The spatial extent of HCO⁻ from density matrices under an energy cap

HCO⁻ lies in the yz plane, with z pointing from C to O and H on the +y side. It has C–H = 1.35 Å, C–O = 1.22 Å and ∠HCO = 109°. Ĥ is the Coulomb Hamiltonian of 10 electrons (6 more are frozen) in 8 orbitals: 4a′² 5a′² 6a′² 1a″² 7a′² of Hartree–Fock (RHF) in aug-cc-pVDZ, and the 3 virtual combinations closest to the STO-3G space. Its rounded integrals define a finite-basis problem, not the continuum one. Energies are in mEh, with totals counted from E(RHF) = −113.235 Eh. The Fock levels are 4a′ −510 (58% on O), 5a′ −362 (54% on O), 6a′ −294, 1a″ −284 (72% on O), 7a′ −45 (44% on C), 2a″ 505 (73% on C), 8a′ 707 (58% on C) and 9a′ 1107 (61% on C). Percentages are uncertified weights of orbitals on atoms and, below, of vectors in excitations i → a of the RHF determinant (only the largest are listed).

ψ is the lowest of 616 ¹A′ states (in Cs), and A is the spatial extent, Σr² over the 10 active electrons, about the centre of nuclear charge (in a₀²). Operators are projected on these states. Enclose ⟨A⟩ in ψ by semidefinite programs over the 616 elements of the one- and two-electron density matrices, given the electron number N, the spin S and an upper bound U on the energy. Bounds are rounded outwards. Widths are taken from the printed bounds; other table entries, intermediate steps and diagnostics use unrounded values.

The one-electron matrix of A has the rounded eigenvalues 2.15, 3.3, 3.49, 4.16, 4.26, 4.31, 7.91, 14.03. Filling the unrounded ones from either end with 5 pairs gives A₋ = 34.7 ≤ A ≤ A₊ = 69.4. Shell by shell, RHF gives 2×4.948 (4a′) + 2×5.014 (5a′) + 2×5.787 (6a′) + 2×3.779 (1a″) + 2×10.929 (7a′) ≈ 60.9. Every state has ⟨O†O⟩ ≥ 0 for O ~ aa (D), a†a† (Q) and a†a (G), and ⟨O†O + OO†⟩ ≥ 0 for aaa (T1). For O ~ a†a that keep its spin and spatial symmetry, the eigenstate ψ also obeys 16 Brillouin equations ⟨[Ĥ, O]⟩ = 0 (B) and, being the lowest, stability, ⟨[O†, [Ĥ, O]]⟩ ≥ 0 (St). So ⟨A⟩ lies between the extremes of A over all density matrices that pass these tests and have ⟨Ĥ⟩ ≤ U; no gap is needed. With U = −77.84, from full CI, verified dual solutions give these intervals, whose widths are in units of 0.207, the distance from RHF's 60.915 to the uncertified true 60.708:
conditions | largest block | seconds | energy ≥ | ⟨A⟩ | width
D and occupations ≤ 2 | 24 | 0.30 | −5408 | [34.7, 69.4] | 170
DQ | 24 | 0.38 | −372 | [51.1, 66.1] | 72
DQG | 40 | 0.77 | −85.2 | [59.3, 61.9] | 13
DQG + B | 40 | 0.74 | −85.2 | [60.08, 61.03] | 4.6
DQG + T1 | 94 | 2.2 | −82.5 | [59.6, 61.7] | 10
DQG + T1 + B | 94 | 2.2 | −82.5 | [60.27, 60.97] | 3.4

B removes 63% of the DQG width. It cannot raise the energy bound, since the relaxed set is closed under orbital rotations. T1 takes the distance from that bound to U from 7.36 to 4.66, for which a square-root law predicts a width of 2.6×√(4.66/7.36) ≈ 2.1; it is 2.1. Keeping occupations between 0 and 2, DQG + B gives [59.9, 61.1] without D, [58.4, 61.3] without Q and [52.4, 63.7] without G.

On states of this N and S, with the squares O†O sorted by O's spin, the DQG certificates read, with rounded multipliers, A − 59.3 ⪰ 0.0864(U − Ĥ) + squares, whose mean in ψ includes 54% from singlet G, 20% from triplet G and 15% from singlet Q; and 61.9 − A ⪰ 0.0778(U − Ĥ) + squares, whose mean in ψ includes 49% from singlet G, 20% from triplet G and 19% from singlet Q. DQG's extreme one-electron density matrices (uncertified) differ most in:
element | of A | at the minimum | in ψ | at the maximum
7a′–8a′ | 3.21 | −0.099 | 0.013 | 0.121
5a′–8a′ | 1.88 | −0.059 | −0.022 | 0.022
6a′–8a′ | 1.27 | −0.019 | 0.009 | 0.047
4a′–8a′ | 1.35 | −0.035 | −0.008 | 0.023
The minimum has |⟨[Ĥ, O]⟩| = 150 for the rotation of 7a′ into 8a′, and a violated doublet T1 condition, led by a(7a′) a(7a′) a(8a′). The maximum has |⟨[Ĥ, O]⟩| = 140 for the rotation of 7a′ into 8a′, and a violated doublet T1 condition, led by a(7a′) a(7a′) a(8a′).

Looser caps give these intervals, beside the extremes over genuine states under the same cap:
cap U | all ¹A′ states (uncertified) | DQG | DQG + B | DQG + B + St
none | – | [34.7, 69.4] | [36.6, 66.1] | [44.7, 66.0]
0 (RHF) | [56.5, 64.2] | [56.0, 64.3] | [57.3, 61.8] | [57.3, 61.8]
−73.3 (CISD) | [59.7, 61.6] | [59.0, 62.2] | [59.8, 61.2] | [59.8, 61.2]
−77.84 (full CI) | [60.675, 60.741] | [59.3, 61.9] | [60.08, 61.03] | [60.08, 61.03]

Under the RHF and CISD caps, DQG + B gives a narrower interval than perfect knowledge of which density matrices belong to states would. With no cap, B and St leave 61% of DQG's interval, and B alone 85%. Every interval contains the RHF value, 60.915, so the direction of the correlation shift is not decided.